Ground-state bootstrap of coupled anharmonic modes

On the whole of ℝ³, with ħ = 1, H = ½(p_x² + p_y² + p_z²) + V and
  V = 0.5x² + 0.5x⁴ + 0.5y² + 0.25y⁴ + 2z² + 0.25z⁴ − 0.25xy²z + 0.25yz³.
Bound the ground energy E₀ on both sides.

Bounds, including derived ones, are rounded outwards (lower ones down, upper ones up). Widths, growth factors and percentages come from the printed numbers, and keep two significant digits.

The ground state is invariant under (x, y, z) → (−x, −y, −z). The partial derivatives of V are
  V_x = 2x³ − 0.25y²z + x
  V_y = −0.5xyz + y³ + 0.25z³ + y
  V_z = −0.25xy² + 0.75yz² + z³ + 4z
Stationarity, ⟨[H, O]⟩ = 0, gives
  O = xp_x: ⟨p_x²⟩ = 2⟨x⁴⟩ − 0.25⟨xy²z⟩ + ⟨x²⟩
  O = yp_y: ⟨p_y²⟩ = −0.5⟨xy²z⟩ + ⟨y⁴⟩ + 0.25⟨yz³⟩ + ⟨y²⟩
  O = zp_z: ⟨p_z²⟩ = −0.25⟨xy²z⟩ + 0.75⟨yz³⟩ + ⟨z⁴⟩ + 4⟨z²⟩
  O = xp_y − yp_x: −2⟨x³y⟩ − 0.5⟨x²yz⟩ + ⟨xy³⟩ + 0.25⟨xz³⟩ + 0.25⟨y³z⟩ = 0
  O = xp_z − zp_x: −2⟨x³z⟩ − 0.25⟨x²y²⟩ + 0.75⟨xyz²⟩ + ⟨xz³⟩ + 0.25⟨y²z²⟩ + 3⟨xz⟩ = 0
So E₀ = ⟨ε⟩, with ε = 1.5x⁴ − 0.75xy²z + 0.75y⁴ + 0.75yz³ + 0.75z⁴ + x² + y² + 4z².

Every state has ⟨O†O⟩ ≥ 0, and the ground state also has ⟨O†[H, O]⟩ ≥ 0, as O cannot lower its energy. For O = ∂_x + W, with a polynomial W, these are ⟨P⟩ ≥ 0 and ⟨N⟩ ≥ 0, where
  P = xV_x + W² − W_x, N = ½V_xx − 2WV_x + 0.5|∇W|², and likewise in the other variables.

From below:
  O = ∂_x + 1.3x − 0.03z: P₁ = 2x⁴ − 0.25xy²z + 2.69x² − 0.078xz + 0.0009z² − 1.3
  O = ∂_y + 1.2y + 0.02z: P₂ = −0.5xy²z + y⁴ + 0.25yz³ + 2.44y² + 0.048yz + 0.0004z² − 1.2
  O = ∂_z − 0.03x + 0.02y + 2z: P₃ = −0.25xy²z + 0.75yz³ + z⁴ + 0.0009x² − 0.0012xy − 0.12xz + 0.0004y² + 0.08yz + 8z² − 2
  ε − 0.5P₁ − 0.5P₂ − 0.5P₃ = 0.5x⁴ − 0.25xy²z + 0.25y⁴ + 0.25yz³ + 0.25z⁴ − 0.34545x² + 0.0006xy + 0.099xz − 0.2202y² − 0.064yz − 0.00065z² + 2.25
This equals 2.12 + vᵀGv, where the positive pivots of G's Gaussian elimination show that it is a sum of squares:
  v = (z², yz, y², xz, xy, x², 1), G = [0.25, 0.125, −0.054, 0, −0.003, −0.05, −0.000325; 0.125, 0.108, 0, 0.003, −0.015, 0.014, −0.032; −0.054, 0, 0.25, −0.11, 0, −0.01, −0.1101; 0, 0.003, −0.11, 0.1, −0.014, 0, 0.0495; −0.003, −0.015, 0, −0.014, 0.02, 0, 0.0003; −0.05, 0.014, −0.01, 0, 0, 0.5, −0.172725; −0.000325, −0.032, −0.1101, 0.0495, 0.0003, −0.172725, 0.13], pivots ≈ 0.25, 0.046, 0.22, 0.044, 0.014, 0.43, 0.0099
Hence E₀ ≥ 2.12.

From above:
  O = ∂_x + 2x: N₄ = −8x⁴ + xy²z − x² + 2.5
  O = ∂_y + 1.6y: N₅ = 1.6xy²z − 3.2y⁴ − 0.8yz³ − 0.25xz − 1.7y² + 1.78
  O = ∂_z + 2.2z: N₆ = 1.1xy²z − 3.3yz³ − 4.4z⁴ + 0.75yz − 16.1z² + 4.42
  −ε − 0.28N₄ − 0.38N₅ − 0.24N₆ = 0.74x⁴ − 0.402xy²z + 0.466y⁴ + 0.346yz³ + 0.306z⁴ − 0.72x² + 0.095xz − 0.354y² − 0.18yz − 0.136z² − 2.4372
This equals −2.77 + vᵀGv:
  v = (z², yz, y², xz, x², 1), G = [0.306, 0.173, −0.06, 0, −0.09, −0.068; 0.173, 0.12, 0, 0, 0, −0.09; −0.06, 0, 0.466, −0.201, 0, −0.177; 0, 0, −0.201, 0.18, 0, 0.0475; −0.09, 0, 0, 0, 0.74, −0.36; −0.068, −0.09, −0.177, 0.0475, −0.36, 0.3328], pivots ≈ 0.31, 0.022, 0.40, 0.080, 0.55, 0.0087
Hence E₀ ≤ 2.77.

Give weight 1 to x, y and z and weight 2 to each momentum. Both conditions, for all O up to a total weight, and stationarity, for products of two such O, form a semidefinite program in the moments. Its least and greatest ⟨H⟩ bound E₀, and its duals are checked exactly. The width between the bounds is relative to the zero-point energy, E₀ − min V ≈ 2.36.

constraints | free moments | lower | upper | width | seconds
⟨V⟩ with position moments only | 21 | −0.0001 | none | — | 0.01
weight 2, without ⟨O†[H, O]⟩ ≥ 0 | 18 | 2.14 | none | — | 0.02
weight 2 (13 operators) | 18 | 2.14 | 2.71 | 0.24 | 0.03
weight 3 (32 operators) | 52 | 2.35766 | 2.373 | 0.0065 | 0.2
weight 4 (71 operators) | 109 | 2.3586575 | 2.35881 | 6.5×10⁻⁵ | 2
weight 5 (140 operators) | 225 | 2.35866104 | 2.35866114 | 4.2×10⁻⁸ | 33

Trial states give E₀ ≤ 2.3599 (Hartree product) and E₀ ≤ 2.35866105 (24 oscillator states a variable). The bootstrap's upper bound passes the first at weight 4.

With constraints left out at weight 4, each bound's distance from the opposite end of the best interval, [2.35866104, 2.35866105], grows by the factor in brackets:

restriction | lower | upper
momenta appear in no product | 2.3551 (×1000) | 2.68 (×2200)
no product of two momenta | 2.358631 (×8.5) | 2.35881 (×1.0)
no O above weight 2 mixes variables | 2.341 (×5000) | 2.384 (×170)
no O of weight 4 acts on x | 2.35803 (×180) | 2.3674 (×59)
no O of weight 4 acts on y | 2.35832 (×96) | 2.3637 (×34)

The same constraints bound other means. The further columns are uncertified.

mean of | certified at weight 4 | a loose optimum at weight 2, without ⟨O†[H, O]⟩ ≥ 0 | Hartree product state
x² | [0.30566, 0.30596] | 0.3807 | 0.31
y² | [0.35540, 0.35559] | 0.42 | 0.35
z² | [0.23191, 0.23193] | 0.25 | 0.23
xy | [−0.000477, −0.000400] | −0.00072 | 0 within 10⁻⁴
yz | [−0.007863, −0.007850] | −0.0040 | 0 within 10⁻⁴
xz | [0.003341, 0.003356] | 0.0061 | 0 within 10⁻⁴
x⁴ | [0.26041, 0.26067] | 0.1451 | 0.26
p_x² | [0.82618, 0.82641] | 0.66 | 0.83

The loose optimum has ⟨x⁴⟩/⟨x²⟩² = 1.00, while the true ratio is in [2.781, 2.791]. The covariance of x and y is in [−0.000477, −0.000400], so they are anticorrelated. A Gaussian with variances 0.3, 0.35 and 0.23 gives E₀ ≤ 2.3689, above the best upper bound by 0.43% of the zero-point energy.